Ground-state phase diagram of the Ising model on the checkerboard lattice

The infinite checkerboard lattice consists of the integer points (x, y) with x + y odd, with metric R² = x² + y². Only symmetries that also keep the grid of points with x and y both even count. Each site has a spin σ = ±1, and H = Σ J σᵢσⱼ, counting each pair once, with couplings labelled by symmetry class.

class | R² | example | pairs per site
1 | 2 | (1,0) to (0,1) | 2
2 | 4 | (−1,0) to (1,0) | 1
5 | 16 | (−3,0) to (1,0) | 1

Bound the ground-state energy per site, E₀, for all real J₁, J₂ and J₅.

With spatial averages C = ⟨σᵢσⱼ⟩, the energy per site is E = 2J₁C₁ + J₂C₂ + J₅C₅. An inequality that holds in every state of a small cluster can be averaged over all the cluster's symmetry images. That makes it a linear constraint on these moments in any configuration, periodic or not. Below, a, b, c, … are the values on a cluster's sites, in order, and brackets give the classes of their pairs.

On the right triangle a (−1,0), b (1,0), c (0,1) [ac, bc in class 1; ab in 2], ⟨(a+b−c)²⟩ = 3 − 4C₁ + 2C₂ ≥ 1, as the sum is odd, so L₁ = 1 − 2C₁ + C₂ ≥ 0.
On the straight row a (−1,0), b (1,0), c (3,0) [ab, bc in 2; ac in 5], (a−b+c)² ≥ 1 gives L₂ = 1 − 2C₂ + C₅ ≥ 0.
On the sites of L₂, (a+b+c)² ≥ 1 gives L₃ = 1 + 2C₂ + C₅ ≥ 0.
On the sites of L₁, (a+b+c)² ≥ 1 gives L₄ = 1 + 2C₁ + C₂ ≥ 0.

These, with the obvious 1 − C₅ ≥ 0, enclose a polytope with 5 vertices. As E is linear, its least value at a vertex bounds E₀ from below.

vertex | k with Lₖ = 0 | C₁ | C₂ | C₅ | E
I | 1, 2 | 1 | 1 | 1 | 2J₁ + J₂ + J₅
II | 2, 4 | −1 | 1 | 1 | J₂ + J₅ − 2J₁
III | 1, 3, 4 | 0 | −1 | 1 | J₅ − J₂
IV | 1, 2, 3 | 1/2 | 0 | −1 | J₁ − J₅
V | 2, 3, 4 | −1/2 | 0 | −1 | −J₁ − J₅

Periodic structures realize these:
I: σ = +1 everywhere.
II: σ = −1 only where x ≡ 0 mod 2 (2-site cell).
III: σ = −1 only where x + y ≡ 1 mod 4 (4-site √2×√2 cell).
IV: σ = −1 only where x − y ≡ 1, 3 mod 8 (8-site cell).
V: σ = −1 only where 3x + y ≡ 1, 3 mod 8 (8-site cell).

As all 5 are realized, the bound is always exact. A realized vertex is a ground state wherever no adjacent vertex (in brackets) is lower:
I: J₁ ≤ 0 (II), J₁ + J₂ ≤ 0 (III), J₁ + J₂ + 2J₅ ≤ 0 (IV).
II: J₁ ≥ 0 (I), J₁ ≥ J₂ (III), J₁ ≥ J₂ + 2J₅ (V).
III: J₁ + J₂ ≥ 0 (I), J₂ ≥ J₁ (II), J₁ + J₂ ≥ 2J₅ (IV), J₂ ≥ J₁ + 2J₅ (V).
IV: J₁ + J₂ + 2J₅ ≥ 0 (I), 2J₅ ≥ J₁ + J₂ (III), J₁ ≤ 0 (V).
V: J₂ + 2J₅ ≥ J₁ (II), J₁ + 2J₅ ≥ J₂ (III), J₁ ≥ 0 (IV).

The last table starts from the box in which each moment has its own range, and admits the Lₖ by cluster size. It counts the region's vertices and those that a structure realizes. The searches whose results were kept took 0.3 s.

inequalities | vertices | realized | relative volume
none | 8 | 2 | 4.00
up to 3 sites | 5 | 5 | 1.00